Rydberg blockade on a line of 18, at detuning Δ = 0.5

18 atoms are numbered along a line, and neighbours are blockaded. No such pair may be doubly excited. In units of half the Rabi frequency, H = −Σ σˣᵢ − Δk on the allowed configurations, where k counts excited atoms and Δ = 0.5. Bound the lowest energy E₀.

Bounds, including those on Hψ/ψ, ⟨k⟩ and the cliques' levels, are rounded outwards (lower ones down, upper ones up). Widths come from the printed bounds.

Keeping the blockade only inside the cliques {1,2}, {3,4}, {5,6}, {7,8}, {9,10}, {11,12}, {13,14}, {15,16}, {17,18} enlarges the space, which can only lower the energy. Each clique is then a superatom whose drive grows as √size, with lowest level −(0.5 + √(0.25 + 4×2))/2 > −1.687, so E₀ ≥ −9×1.687 = −15.183.

Off-diagonal elements are ≤ 0, so E₀ ≥ min Hψ/ψ for any ψ > 0 (Barta). The N(k) configurations with k excitations leave at most F(k) atoms free to be excited. Take ψ = 0.84ᵏ. Then Hψ/ψ (last column) is lowest for an excited set that leaves the most free:
k | N | such a set | its free atoms | F | −k/0.84 − 0.5k − 0.84F ≥
0 | 1 | {} | {1…18} | 18 | −15.12
1 | 18 | {1} | {3…18} | 16 | −15.14
2 | 136 | {1,3} | {5…18} | 14 | −15.15
3 | 560 | {1,3,5} | {7…18} | 12 | −15.16
4 | 1365 | {1,3,5,7} | {9…18} | 10 | −15.17
5 | 2002 | {1,3,5,7,9} | {11…18} | 8 | −15.18
6 | 1716 | {1,3,5,7,9,11} | {13…18} | 6 | −15.19
7 | 792 | {1,3,5,7,9,11,13} | {15,16,17,18} | 4 | −15.2
8 | 165 | {1,3,5,7,9,11,13,15} | {17,18} | 2 | −15.21
9 | 10 | {1,3,5,7,9,11,13,15,17} | {} | 0 | −15.22
So this ψ gives E₀ ≥ −15.22. From above, ψ = 0.8ᵏ weights the rows by N×0.64ᵏ ≈ 1, 11.5, 55.7, 147, 229, 215, 118, 34.8, 4.64, 0.180. The unrounded weights give ⟨k⟩ ≥ 4.340, so E₀ ≤ −(0.5 + 2/0.8)⟨k⟩ ≤ −13.02.

Now let ψ be any function of k. Barta gives E₀ ≥ −15.18 if every ratio r(k) = ψ(k+1)/ψ(k) has F(k)r(k) ≤ 15.18 − 0.5k − k/r(k−1). Rounding each down:
  r(0) = 15.18/18 → 0.843
  r(1) = (15.18 − 0.5 − 1/0.843)/16 → 0.843
  r(2) = (15.18 − 1 − 2/0.843)/14 → 0.843
  r(3) = (15.18 − 1.5 − 3/0.843)/12 → 0.843
  r(4) = (15.18 − 2 − 4/0.843)/10 → 0.843
  r(5) = (15.18 − 2.5 − 5/0.843)/8 → 0.843
  r(6) = (15.18 − 3 − 6/0.843)/6 → 0.843
  r(7) = (15.18 − 3.5 − 7/0.843)/4 → 0.844
  r(8) = (15.18 − 4 − 8/0.844)/2 → 0.85
and finally 15.18 − 4.5 − 9/0.85 ≈ 0.092 ≥ 0. This is a tridiagonal eigenproblem with squared off-diagonals (k+1)F(k) = 18, 32, 42, 48, 50, 48, 42, 32, 18. Rayleigh's upper bound replaces F(k) by its mean (k+1)N(k+1)/N(k), giving 18, 2²×136/18 ≈ 30.2, 3²×560/136 ≈ 37.1, 4²×1365/560 ≈ 39.0, 5²×2002/1365 ≈ 36.7, 6²×1716/2002 ≈ 30.9, 7²×792/1716 ≈ 22.6, 8²×165/792 ≈ 13.3, 9²×10/165 ≈ 4.91.

Barta's and Rayleigh's bounds, each optimized separately, with parameters counted after symmetry and widths relative to the 8.7442 that driving provably gains below −4.5:
  ψ(k), from the two tridiagonal eigenvalues (9 parameters): [−15.1753, −13.0334], 24%
  a factor per excited atom (9 parameters): [−15.1753, −13.1491], 23%
  × a function of k (17 parameters, 0.1 s): [−14.7988, −13.1570], 19%
  × a factor per free atom (25 parameters, 0.3 s): [−13.4728, −13.2333], 2.7%
  eigenvector (all 6765 configurations): [−13.2443, −13.2442]

Elsewhere ψ(k) gives [−4.05, −3.89] at Δ = −4, [−12.73, −11.04] at Δ = 0, [−24.59, −21.42] at Δ = 2 and [−180.90, −180.24] at Δ = 20. For large Δ the ends approach −9Δ − 18/Δ and −9Δ − 4.91/Δ.